The third gap of the optical superlattice 2 cos 2x + 5 cos 4x + 3 cos 6x + 5 cos 8x

An atom on the infinite line has H = −d²/dx² + V with V = 2 cos 2x + 5 cos 4x + 3 cos 6x + 5 cos 8x, of period π, in recoil units. Bound the gap between bands 3 and 4.

Bounds are rounded outwards (lower ones down, upper ones up). Percentages, and bounds on the gap for this V, come from the printed numbers.

V is even, so by Floquet theory gap n lies between the levels aₙ and bₙ that grow out of cos nx and sin nx. Here they are a₃ and b₃, of antiperiod π. Subdividing the period proves V ≥ v = −7.3, against −15 from the amplitudes alone.

a₃ is the second level among cos x, cos 3x, cos 5x, …, where
V cos x = cos x + 3.5 cos 3x + 4 cos 5x + 4 cos 7x + 2.5 cos 9x
V cos 3x = 3.5 cos x + 1.5 cos 3x + 3.5 cos 5x + 2.5 cos 7x + 1.5 cos 9x + 2.5 cos 11x
V cos 5x = 4 cos x + 3.5 cos 3x + cos 7x + 2.5 cos 9x + 1.5 cos 11x + 2.5 cos 13x
V cos 7x = 4 cos x + 2.5 cos 3x + cos 5x + cos 9x + 2.5 cos 11x + 1.5 cos 13x + 2.5 cos 15x
Twice the mean of f(H − E)g, for f and g up to cos 7x, is the matrix

  [2 − E, 3.5, 4, 4]
  [3.5, 10.5 − E, 3.5, 2.5]
  [4, 3.5, 25 − E, 1]
  [4, 2.5, 1, 49 − E]

At E = 10.12 its pivots in Gaussian elimination (exact in sign) are −8.12, 1.89, 2.40 and −0.238. As two are negative, min–max gives a₃ < 10.12. On the omitted waves H − E ≥ q² + v − E, where q ≥ 9 is the wave number. So the Schur complement is at least the matrix minus Σ uuᵀ/(q² + v − E), with u each wave's column of couplings. For the lower bound take E = 10.06:

omitted | u | denominator
cos 9x | (2.5, 1.5, 2.5, 1) | 81 − 7.3 − 10.06 = 63.64
cos 11x | (0, 2.5, 1.5, 2.5) | 121 − 7.3 − 10.06 = 103.64
cos 13x | (0, 0, 2.5, 1.5) | 169 − 7.3 − 10.06 = 151.64
cos 15x | (0, 0, 0, 2.5) | 225 − 7.3 − 10.06 = 207.64

The entries that change are
(1, 1): −8.06 − 6.25/63.64 ≈ −8.15821
(1, 2): 3.5 − 3.75/63.64 ≈ 3.44107
(1, 3): 4 − 6.25/63.64 ≈ 3.90179
(1, 4): 4 − 2.5/63.64 ≈ 3.96072
(2, 2): 0.44 − 2.25/63.64 − 6.25/103.64 ≈ 0.34434
(2, 3): 3.5 − 3.75/63.64 − 3.75/103.64 ≈ 3.40489
(2, 4): 2.5 − 1.5/63.64 − 6.25/103.64 ≈ 2.41613
(3, 3): 14.94 − 6.25/63.64 − 2.25/103.64 − 6.25/151.64 ≈ 14.77887
(3, 4): 1 − 2.5/63.64 − 3.75/103.64 − 3.75/151.64 ≈ 0.89980
(4, 4): 38.94 − 1/63.64 − 6.25/103.64 − 2.25/151.64 − 6.25/207.64 ≈ 38.81904

The pivots become −8.16, 1.80, 2.44 and 0.419. As only one is negative, a₃ ≥ 10.06.

b₃ is the second level among sin x, sin 3x, sin 5x, …, where
V sin x = −sin x − 1.5 sin 3x + sin 5x − sin 7x + 2.5 sin 9x
V sin 3x = −1.5 sin x − 1.5 sin 3x − 1.5 sin 5x + 2.5 sin 7x + 1.5 sin 9x + 2.5 sin 11x
V sin 5x = sin x − 1.5 sin 3x + sin 7x + 2.5 sin 9x + 1.5 sin 11x + 2.5 sin 13x
V sin 7x = −sin x + 2.5 sin 3x + sin 5x + sin 9x + 2.5 sin 11x + 1.5 sin 13x + 2.5 sin 15x
Up to sin 7x the matrix is

  [−E, −1.5, 1, −1]
  [−1.5, 7.5 − E, −1.5, 2.5]
  [1, −1.5, 25 − E, 1]
  [−1, 2.5, 1, 49 − E]

At E = 7.46 its pivots are −7.46, 0.342, 9.20 and −1.95. As two are negative, b₃ < 7.46. For the lower bound take E = 7.37:

omitted | u | denominator
sin 9x | (2.5, 1.5, 2.5, 1) | 81 − 7.3 − 7.37 = 66.33
sin 11x | (0, 2.5, 1.5, 2.5) | 121 − 7.3 − 7.37 = 106.33
sin 13x | (0, 0, 2.5, 1.5) | 169 − 7.3 − 7.37 = 154.33
sin 15x | (0, 0, 0, 2.5) | 225 − 7.3 − 7.37 = 210.33

The entries that change are
(1, 1): −7.37 − 6.25/66.33 ≈ −7.4642
(1, 2): −1.5 − 3.75/66.33 ≈ −1.5565
(1, 3): 1 − 6.25/66.33 ≈ 0.9058
(1, 4): −1 − 2.5/66.33 ≈ −1.0377
(2, 2): 0.13 − 2.25/66.33 − 6.25/106.33 ≈ 0.0373
(2, 3): −1.5 − 3.75/66.33 − 3.75/106.33 ≈ −1.5918
(2, 4): 2.5 − 1.5/66.33 − 6.25/106.33 ≈ 2.4186
(3, 3): 17.63 − 6.25/66.33 − 2.25/106.33 − 6.25/154.33 ≈ 17.4741
(3, 4): 1 − 2.5/66.33 − 3.75/106.33 − 3.75/154.33 ≈ 0.9027
(4, 4): 41.63 − 1/66.33 − 6.25/106.33 − 2.25/154.33 − 6.25/210.33 ≈ 41.5119

The pivots become −7.46, 0.362, 8.82 and 1.06. As only one is negative, b₃ ≥ 7.37.

So 2.6 ≤ a₃ − b₃ ≤ 2.75. With other numbers of waves in each sector:

waves | b₃ | a₃ | uncertainty/gap | time
2 | [7.25, 7.79] | [9.0, 11.8] | 124% | 3 ms
3 | [7.32, 7.64] | [10.00, 10.35] | 25% | 2 ms
4 | [7.374, 7.453] | [10.062, 10.119] | 5.1% | 2 ms
5 | [7.377, 7.433] | [10.064, 10.099] | 3.4% | 2 ms
6 | [7.38075, 7.38111] | [10.0664, 10.0715] | 0.20% | 2 ms
7 | [7.38075, 7.38105] | [10.06667, 10.06698] | 0.023% | 2 ms
8 | [7.380762, 7.380790] | [10.066680, 10.066694] | 0.0016% | 2 ms
9 | [7.3807632, 7.3807708] | [10.0666810, 10.0666840] | 0.00039% | 2 ms

The gap therefore lies in [2.6859102, 2.6859208].

Perturbatively, a₃ − b₃ is about twice the amplitude for scattering from wave number −3 to 3. Keeping only forward steps:
−3 → −1 → 1 → 3: 1×1×1/(8×8) ≈ 0.0156
−3 → −1 → 3: 1×2.5/8 ≈ 0.313
−3 → 1 → 3: 2.5×1/8 ≈ 0.313
−3 → 3: 1.5
Twice their sum is about 4.28, which is 1.59 times the true value.

Changing one amplitude:

amplitude of cos 8x | a₃ − b₃
−5 | [4.51, 4.52]
0 | [3.57, 3.58]
2.5 | [3.11, 3.12]
5 | [2.68, 2.69]
10 | [1.99, 2.00]
15 | [1.50, 1.51]